Casimir bounds for Mn₁₀ as a three-armed dendrimer

Site 1 is Mn³⁺ (s = 2); sites 2…10 are Mn⁴⁺ (s = 3/2). H = Σ J Sᵢ·Sⱼ over 9 bonds (model values, cm⁻¹):
J = 40 on 1–2, 1–3, 1–4, 2–5, 2–6, 3–7, 3–8, 4–9, 4–10
Bound E₀, the lowest of its 1,310,720 energies, by splitting H into solvable pieces.

Bounds are rounded outwards (lower ones down, upper ones up). Gaps, the slack and its shares come from the printed numbers.

If H is a sum of pieces, E₀ is at least the sum of their lowest eigenvalues. S(A) sums the spins on the sites A, so S(A)² = Σ s(s+1) + 2Σ Sᵢ·Sⱼ. Two such spins of sizes a and b, coupled to c (written a ⊗ b → c), have S(A)·S(B) = [c(c+1) − a(a+1) − b(b+1)]/2. Images are under the 48 symmetries generated by (9 10), (7 8), (3 4)(7 9)(8 10), (5 6) and (2 3)(5 7)(6 8).

Minimizing each bond, E₀ ≥ −3×40×(3/2)×(2 + 1) − 6×40×(3/2)×(3/2 + 1) = −1440. That would need S₂·S(1,5,6) = −4.5 − 2×3.75 = −12, below its minimum −9.

A star is a site with some of its neighbours. A linear program shares the couplings among stars:
  40 S₂·S(1,5,6) ≥ −40×(3/2)×(5 + 1) = −360; likewise S₃·S(1,7,8) and S₄·S(1,9,10)
So E₀ ≥ −3×360 = −1080.

Any state's mean energy bounds E₀ from above. A collinear state with 2, 3, 4 down satisfies every bond and gives −3×120 − 6×90 = −900. In a coupled state Sᵢ acts as gᵢS(A) (projection theorem), with g = 1 at first. Joining A to B adds the energy K times the product S(A)·S(B), where K = Σ J gᵢgⱼ over the bonds between them:
  Align S(1,9,10) to 5: g = 3/10 for s = 3/2 and 2/5 for s = 2.
  Align S(5,6) to 3: g = 1/2.
  Align S(7,8) to 3: g = 1/2.
  S(1,9,10) with S₄, 5 ⊗ 3/2 → 7/2: product (15.75 − 30 − 3.75)/2 = −9, K = 40×(2/5) + 2×40×(3/10) = 40, energy −360; g scales by (30 − 9)/15.75 = 4/3 and −1/3.
  S(1,4,9,10) with S(7,8), 7/2 ⊗ 3 → 13/2: product (48.75 − 15.75 − 12)/2 = 10.5, K = 0, energy 0; g scales by (15.75 + 10.5)/48.75 = 7/13 and 6/13.
  S(1,4,7,8,9,10) with S₃, 13/2 ⊗ 3/2 → 5: product (30 − 48.75 − 3.75)/2 = −11.25, K = 40×(56/195) + 2×40×(3/13) = 1168/39, energy −4380/13; g scales by (48.75 − 11.25)/30 = 5/4 and −1/4.
  S(1,3,4,7,8,9,10) with S(5,6), 5 ⊗ 3 → 8: product (72 − 30 − 12)/2 = 15, K = 0, energy 0; g scales by (30 + 15)/72 = 5/8 and 3/8.
  S(1,3…10) with S₂, 8 ⊗ 3/2 → 13/2: product (48.75 − 72 − 3.75)/2 = −13.5, K = 40×(35/156) + 2×40×(3/16) = 935/39, energy −8415/26.
So E₀ ≤ −360 − 4380/13 − 8415/26 = −26535/26, with S = 13/2.

method | certified E₀ | relative gap to −1059.9
9 bonds | ≥ −1440.0 | 36%
+ 16 stars | ≥ −1080.0 | 1.9%
+ mixtures of S(A)², S(B)², S(A)·S(B) (0.2 s) | ≥ −1080.0 | 1.9%
SDP, ⟨O†O⟩ ≥ 0 for O linear in the spins (7 moments, <0.1 s) | ≥ −1469.3 | 39%
SDP, O quadratic (86 moments, 0.2 s) | ≥ −1062.2 | 0.22%
collinear | ≤ −900.0 | 15%
coupled | ≤ −1020.5 | 3.7%
matrix-product state (38 multiplets kept, S = 13/2, 1 s) | ≤ −1059.9 | 0

Uncertified ⟨Sᵢ·Sⱼ⟩, averaged over images, in the matrix-product state (coupled state in brackets): −3.28 (−3.29) on 1–2, −2.77 (−2.61) on 2–5. The last split's slack, −1059.9 + 1080 = 20.1, divides among its pieces by how far their means in that state (from unrounded correlations) exceed their minima:
piece | mean | minimum | share with images
40 S₂·S(1,5,6) | −353.32 | −360 | 100%